Lehmann's bounds on three ¹A₁ levels of HeH₃³⁺ (tall pyramid, R = 1.5 bohr)

Two electrons move in the continuum around fixed nuclei: H(1), H(2) and H(3) form an equilateral triangle of side R, and He is 3R/2 from each of them, where R = 1.5. In atomic units Ĥ = h₁ + h₂ + 1/r₁₂, with h = −∇²/2 − 2/r_He − 1/r_H(1) − 1/r_H(2) − 1/r_H(3). Energies omit the nuclear repulsion, 3·1/1.5 + 3·2/2.25 ≈ 4.667. The point group is C3v, with He at (0, 0, 1.25), H(1) at (0.87, 0, −0.83), H(2) at (−0.43, 0.75, −0.83) and H(3) at (−0.43, −0.75, −0.83). In the sector ¹A₁ (totally symmetric), the levels are E₀ ≤ E₁ ≤ …, with each multiplet counted once. Enclose the lowest few together.

Energy bounds are rounded outwards (lower ones and ρ down, upper ones up), and certified gaps are rounded up. Heights above E₀ and their percentages come from the printed bounds.

The states of h below −0.66 are counted by the eigenvalues above 1 of its Birman–Schwinger kernel. Expanding that in 2024 Sturmians, with a bound on the rest, shows that eigenvalue number 28 is at most 0.962, so there are only 27: 10×a₁ + 8×e + a₂. Gaussian orbitals |i⟩ approximate those, and 4×a₁ + 2×e more allow for correlation. Bounds on their residuals prove h ≥ Σ eᵢ|i⟩⟨i| − 0.66(1 − P), where P projects on all 35. These are the main ones used below, with their radius about the centre of charge, their mean inverse distance from each kind of centre (which shows where they sit) and their e:

orbital | √⟨r²⟩ | ⟨1/r_He⟩ | ⟨1/r_H(1)⟩ | e
1a₁ | 1.36 | 1.73 | 0.55 | −3.420
2a₁ | 1.45 | 0.82 | 0.90 | −2.849
3a₁ | 2.15 | 0.61 | 0.58 | −1.557
4a₁ | 2.7 | 0.53 | 0.41 | −1.431
5a₁ | 3.2 | 0.47 | 0.38 | −1.208

Without repulsion a configuration has its bare energy, the sum of its e. A state with an electron outside P is only known to lie above −3.420 − 0.66 = −4.080, a ceiling on every bound from these orbitals. Bazley's projection restores part of the repulsion: by Cauchy–Schwarz, 1/r₁₂ is at least the operator that is (Q r₁₂ Q)⁻¹ on a set Q of configurations and 0 elsewhere, so that replacement lowers every level.

Alone in Q, a configuration is lifted by 1/⟨r₁₂⟩, which is less than its true ⟨1/r₁₂⟩, while the others stay at their bare energies. The lowest few are:

sector | configuration | bare | ⟨r₁₂⟩ | bare + 1/⟨r₁₂⟩ | ⟨1/r₁₂⟩
¹A₁ | (1a₁)² | −3.420 − 3.420 = −6.840 | 1.338 | −6.09 | 1.05
¹A₁ | 1a₁ 2a₁ | −3.420 − 2.849 = −6.269 | 1.696 | −5.68 | 0.853
¹A₁ | (2a₁)² | −2.849 − 2.849 = −5.698 | 1.789 | −5.14 | 0.763
¹A₁ | 1a₁ 3a₁ | −3.420 − 1.557 = −4.977 | 2.422 | −4.56 | 0.620
¹A₁ | 1a₁ 4a₁ | −3.420 − 1.431 = −4.851 | 2.653 | −4.47 | 0.500
¹A₁ | 1a₁ 5a₁ | −3.420 − 1.208 = −4.628 | 3.083 | −4.30 | 0.442
¹A₁ | 2a₁ 3a₁ | −2.849 − 1.557 = −4.406 | 2.053 | −3.92 | 0.653

That projection supplies a ρ ≤ Eₙ. Take the lowest n Ritz functions ψ of K correlated Gaussians, with upper bounds λ and residuals r = (Ĥ − λ)ψ. If their matrix of (Ĥ − x)(Ĥ − ρ) has k negative eigenvalues, then at least k levels lie between x and ρ, so Eₙ₋ₖ > x. That is Lehmann's bound. Even with half its kinetic energy, h is certified to stay above −6. So with T the electrons' kinetic energy and any s > 0, Ĥ + c ≥ (T + s)/2 for c = 12 + s/2. Dividing the product by Ĥ + c gives a weighted bound, in which (ρ + c)μ takes the place of ‖r‖² when x is near λ, for a certified μ ≥ 2⟨r|(T + s)⁻¹|r⟩. For comparison, "one by one" estimates the gap from applying that to single functions from the top down, each taking as its ρ the better of the result for the level above and Bazley's bound on it.

¹A₁ has 14·15/2 (a₁⊗a₁) + 10·11/2 (e⊗e) + 1·2/2 (a₂⊗a₂) = 161 configurations. With Q made from the lowest orbitals:

orbitals | size of Q | E₀ ≥ | E₁ ≥ | E₂ ≥ | E₃ ≥
1 | 1 | −6.269 | −6.093 | −5.698 | −4.977
2 | 3 | −6.102 | −5.554 | −5.095 | −4.977
4 | 4 | −6.097 | −5.552 | −5.084 | −4.977
5 | 7 | −6.092 | −5.533 | −5.077 | −4.851
8 | 13 | −6.081 | −5.522 | −5.068 | −4.628
13 | 25 | −6.077 | −5.514 | −5.055 | −4.522
18 | 51 | −6.074 | −5.505 | −5.052 | −4.506
27 | 92 | −6.072 | −5.502 | −5.047 | −4.506
31 | 124 | −6.063 | −5.486 | −5.038 | −4.488
35 | 161 | −6.052 | −5.453 | −5.021 | −4.486

Take n = 3, ρ = −4.486, s = 2 and c = 13. In brackets is each Ritz value's gap to its weighted lower bound, with both rounded outwards:

K | λ₀ | λ₁ | λ₂ | seconds
6 | −5.935 (1.491) | −5.291 (1.570) | −4.912 (1.210) | 0.8
12 | −5.998 (0.338) | −5.350 (0.663) | −4.964 (0.530) | 1.7
24 | −6.021 (0.052) | −5.378 (0.111) | −4.980 (0.186) | 3.8
48 | −6.0245 (0.0095) | −5.382 (0.020) | −4.984 (0.036) | 12
96 | −6.0251 (0.0013) | −5.3834 (0.0027) | −4.9853 (0.0052) | 41
192 | −6.02521 (0.00017) | −5.38354 (0.00038) | −4.98548 (0.00085) | 170

At K = 192, the certified gaps compare with the estimates from the matrix's diagonal alone:

level | ‖r‖²/(ρ − λ) | unweighted gap | μ(ρ + c)/(ρ − λ) | weighted gap | one by one
E₀ | 0.165/1.53921 ≈ 0.11 | 0.12 | 2.91×10⁻⁵·8.514/1.53921 ≈ 0.00016 | 0.00017 | 0.00035
E₁ | 0.191/0.89754 ≈ 0.21 | 0.24 | 3.83×10⁻⁵·8.514/0.89754 ≈ 0.00036 | 0.00038 | 0.00077
E₂ | 0.115/0.49948 ≈ 0.23 | 0.21 | 4.89×10⁻⁵·8.514/0.49948 ≈ 0.00083 | 0.00085 | 0.00083

level | leading configurations (uncertified) | best enclosure | height above E₀
E₀ | (1a₁)² 75%, 1a₁ 2a₁ 20% | [−6.02538, −6.02521] | —
E₁ | 1a₁ 2a₁ 73%, (1a₁)² 19% | [−5.38392, −5.38354] | [0.64129, 0.64184] (±0.043%)
E₂ | (2a₁)² 92% | [−4.98633, −4.98548] | [1.03888, 1.03990] (±0.049%)